Extended Bose–Hubbard model on the triangular lattice at fixed chemical potential: moment bootstrap

Each site of the infinite triangular lattice holds any number of bosons, n = b†b. A site has 6 neighbours.
H = −Σ_⟨ij⟩ (b_i†b_j + h.c.) + Σ_⟨ij⟩ n_i n_j + 10 Σ n_i(n_i − 1) − 3 Σ n_i.
Bound e, the lowest energy per site over all particle numbers.

Bounds and proved ranges are rounded outwards (lower ends down, upper ends up). Gaps come from the rounded bounds.

For a first lower bound, dropping (b_i − b_j)†(b_i − b_j) ≥ 0 and n_i n_j ≥ 0 from every bond leaves 10n(n − 1) − 9n on each site. For n = 0, 1, 2, … this convex function starts 0, −9, 2, 33, so e ≥ −9.

Trial states give the upper bounds −2.772 from a mean-field product with ⟨n⟩ = 0.59 and |⟨b⟩| = 0.66; −2.845 from a product of clusters of 4 sites.

The bootstrap works with the moments of a large periodic lattice's ground state, which stays a ground state when averaged over the space group, complex conjugation and the global phase. Let 1 be a neighbour of site 0, and average over the choices. Then
e = −3⟨n⟩ + 10⟨b†²b²⟩ − 6⟨b₀†b₁⟩ + 3⟨n₀n₁⟩.
Minimizing this under constraints that the ground state obeys gives a lower bound. For any operators O, the matrix ⟨O†O′⟩ is positive (positivity), and ⟨[H, O]⟩ = 0 (stationarity). As no O can lower the energy, the matrix G(O, O′) = ½⟨O†[H, O′] + O′†[H, O]⟩ is positive too (stability). For example,
G(b, b) = 3⟨n⟩ − 20⟨b†²b²⟩ + 6⟨b₀†b₁⟩ − 6⟨n₀n₁⟩
G(b†, b†) = −3 + 43⟨n⟩ + 20⟨b†²b²⟩ − 6⟨b₀†b₁⟩ + 6⟨n₀n₁⟩
G(n, n) = 6⟨b₀†b₁⟩
G(b², b²) = −14⟨b†²b²⟩ − 40⟨b†³b³⟩ + 12⟨b₀†²b₀b₁⟩ − 12⟨b₀†²b₁†b₀²b₁⟩
G(b†b², b†b²) = −17⟨b†²b²⟩ − 57⟨b†³b³⟩ − 20⟨b†⁴b⁴⟩ + 12⟨b₀†²b₀b₁⟩ − 6⟨b₀†²b₁†b₀²b₁⟩ + 6⟨b₀†³b₀²b₁⟩ − 6⟨b₀†³b₁†b₀³b₁⟩
G(b†², b†²) = 28 + 320⟨n⟩ + 254⟨b†²b²⟩ + 40⟨b†³b³⟩ − 24⟨b₀†b₁⟩ + 48⟨n₀n₁⟩ − 12⟨b₀†²b₀b₁⟩ + 12⟨b₀†²b₁†b₀²b₁⟩
G(b, b†b²) = −17⟨b†²b²⟩ − 20⟨b†³b³⟩ + 6⟨b₀†²b₀b₁⟩ − 6⟨b₀†²b₁†b₀²b₁⟩

The first rung is positivity for the operators 1, b₀², b₀³, and b, b† and n on site 0 and its 6 neighbours. Later rungs add stationarity and stability, which grow with the moments in use, and these groups of operators with their adjoints (not counting any that the first rung has):
hops (12 operators): b_i†b_j, n_j on bonds at site 0
far (24 operators): b within two steps
cubics (62 operators): b_i, n_i b_i, n_i b_j, b_i†b_j² on the hops' bonds
pairs (25 operators): b_i², b_i b_j there
quartics (37 operators): b_i†²b_i², b_i†²b_i b_j, n_i n_j there
integers: ⟨O†(n₀ − m)(n₀ − m − 1)O′⟩ is positive, for m = 0…3 and O of degree 2 or less
Each dual certificate is checked in interval arithmetic. Its residual is controlled by a priori bounds ⟨b†ᵏbᵏ⟩ ≤ 1.5, 0.66, 0.36, 0.23, … for k = 1, 2, …, which follow from G(bᵏ, bᵏ) ≥ 0.

Each row keeps the earlier constraints. Where there was a choice, the first column shows the gap that each candidate would leave, and the best was taken. Gaps to −2.845 are relative to the size of the best trial state's hopping energy, which is 2.64.
gap if added | added | moments | largest matrix | e ≥ | gap | seconds (other candidates excluded)
– | first rung | 9 | 8 | −6.001 | 120% | 0.02
– | stationarity and stability | 24 | 8 | −6.001 | 120% | 0.02
hops 47%, far 120%, cubics 21%, pairs 120%, quartics 120%, integers 120% | cubics | 70 | 38 | −3.403 | 21% | 0.06
hops 20%, far 20%, pairs 20%, quartics 21%, integers 21% | hops | 110 | 38 | −3.364 | 20% | 0.09
far 18%, pairs 19%, quartics 17%, integers 18% | quartics | 591 | 57 | −3.282 | 17% | 2
far 15%, pairs 15%, integers 15% | integers | 591 | 57 | −3.232 | 15% | 2
far 13%, pairs 15% | far | 858 | 57 | −3.176 | 13% | 3
– | pairs | 859 | 57 | −3.175 | 13% | 3
The last rung has 41 stationarity equations. Its gap is 27% without stability, 16% without quartics, 16% without hops, 15% without cubics, 15% without far and still 13% without any one of integers, pairs or stationarity.

Some optimal moments of the first and last rungs follow. They are uncertified, and quantities at an optimum use their unrounded values. Extremizing a moment on the last rung, with the energy held below the best trial state's, proves a range for it. A dash marks a first-rung moment that isn't in e.
moment | first rung | last rung | proved range
⟨n⟩ | 1.00 | 0.61 | 0.49 to 0.73
⟨b†²b²⟩ | 0.000 | 0.057 | 0.023 to 0.079
⟨b₀†b₁⟩ | 1.00 | 0.48 | 0.35 to 0.52
⟨n₀n₁⟩ | 1.00 | 0.33 | 0.18 to 0.50
⟨b†³b³⟩ | – | 0.0018 | −0.0001 to 0.0035
At the last optimum, G(b, b†b²)² ≤ G(b, b) G(b†b², b†b²) reads 0.405² ≤ 1.63 × 0.303. The density is strictly between 0 and 1, which excludes a Mott insulator of integer filling. In all, −3.175 ≤ e ≤ −2.845. Fitted to the last rung's moments, the operator A ≈ b₀ + 1.85n₀b₀ − 0.25 Σ_j b_j + 0.03n₀ Σ_j b_j − 0.02 Σ_j n_j b_j has ⟨A†A⟩ = 0.0023 before rounding, against 0.61 for its first term alone, so its square is a nearly tight constraint.

With stationarity, stability, cubics, hops and quartics added, at other chemical potentials:
coefficient of Σ n | e ≥ | trial state's e | ⟨n⟩
2 | −0.85 | −0.60 | 0.19 to 0.43
−8 | −7.04 | −6.42 | 0.68 to 1.00
−13 | −11.68 | −11.03 | 0.85 to 1.15